Stability against breakup of charges (−1, −3, +2, +2) of masses (3, 3, 2, 1)

Four point charges move in continuous three-dimensional space, with H = Σ pᵢ²/2mᵢ + Σᵢ<ⱼ qᵢqⱼ/rᵢⱼ and ħ = 1. Particles 1 to 4 have charges −1, −3, +2, +2 and masses 3, 3, 2, 1. E is the bottom of the spectrum, at zero total momentum. Labels such as 13 name groups of particles. Is there a bound state, and by how much?

All bounds are rounded outwards (lower ones down, upper ones up). Percentages come from the printed numbers and, except the first trial function's, are rounded down.

By the HVZ theorem the continuum starts at the lowest breakup into two fragments. A trial energy proves binding only against lower bounds on those. A fragment with no attraction counts as 0, and a pair with attraction −g/r and ν = 1/mᵢ + 1/mⱼ has −g²/(2ν). Triples are bounded below by a verified local energy (Barta) or by their pairs. Upper bounds come from Gaussians or from their own breakups. Rounded outwards:
13: g = 2, ν = 5/6, energy −2.4
14: g = 2, ν = 4/3, energy −1.5
23: g = 6, ν = 5/6, energy −21.6
24: g = 6, ν = 4/3, energy −13.5
123: [−21.6248, −21.6000], not shown to be below its pair 23
124: [−13.5194, −13.5000], not shown to be below its pair 24
134: [−2.4043, −2.4000], not shown to be below its pair 13
234: [−24.0752, −24.0102], at least 11% below its pair 23

The breakups are:
fragments | their charges | energy
234 + 1 | +1, −1 | [−24.0752, −24.0102]
14 + 23 | +1, −1 | −23.1
123 + 4 | −2, +2 | [−21.6248, −21.6000]
13 + 24 | +1, −1 | −15.9
124 + 3 | −2, +2 | [−13.5194, −13.5000]
134 + 2 | +3, −3 | [−2.4043, −2.4000]
12 + 34 | −4, +4 | 0
The lowest is 234 + 1. If the lowest breakup has oppositely charged fragments, their 1/r tail binds them. Here every breakup is of that type. So the system is bound whatever a trial function gives.

A first trial function is exp(−Σ aᵢⱼrᵢⱼ²), with a₁₃ = 0.20, a₁₄ = 0.35, a₂₃ = 14, a₂₄ = 0.71 and the rest zero. Its kinetic energy is (3/2)Σaν ≈ (3/2)(0.20 × 5/6 + 0.35 × 4/3 + 14 × 5/6 + 0.71 × 4/3) ≈ 19.87. Each ⟨1/r⟩ is √(8/(πΩ)), where Ω is the pair's resistance in a network of conductances aᵢⱼ: Ω₁₂ = 2.317, Ω₁₃ = 2.322, Ω₁₄ = 1.983, Ω₂₃ = 0.07088, Ω₂₄ = 1.196, Ω₃₄ = 1.245. The potential energy is 3 × 1.048 − 2 × 1.047 − 2 × 1.133 − 6 × 5.994 − 6 × 1.459 + 4 × 1.430 ≈ −40.21. The total, about −20.34, is 16% short of −24.0752.

Sums of such Gaussians, with every aᵢⱼ locally optimized as a random search adds terms, under a growing cap on their widths, give in ball arithmetic the upper bounds U. Margins are relative, and rounded down.
Gaussians | U | margin below −24.0752 | below −24.0102 (no proof) | seconds
1 | −20.38 | −15.4% | −15.2% | 0.02
3 | −23.58 | −2.06% | −1.80% | 0.08
8 | −24.44 | 1.51% | 1.79% | 0.3
20 | −24.7279 | 2.71% | 2.98% | 1
60 | −24.7993 | 3.00% | 3.28% | 2.6
200 | −24.8064 | 3.03% | 3.31% | 10

U first passes −24.0752 with eight Gaussians. The system is bound, by at least 0.731. A separate splitting of H into triples gives E ≥ −25.470, so the binding energy is at most 1.46.

In the last trial state (⟨1/r⟩ is rounded so as to raise the energy, and ⟨r⟩ is uncertified):
pairs | qᵢqⱼ | ⟨1/r⟩ | ⟨r⟩ | ⟨r⟩ of the pair alone
12 | +3 | 1.1987 | 1.08 | –
13 | −2 | 1.2288 | 1.09 | 0.625
14 | −2 | 1.3808 | 1.05 | 1.00
23 | −6 | 6.8427 | 0.224 | 0.208
24 | −6 | 2.5176 | 0.645 | 0.333
34 | +4 | 2.0433 | 0.690 | –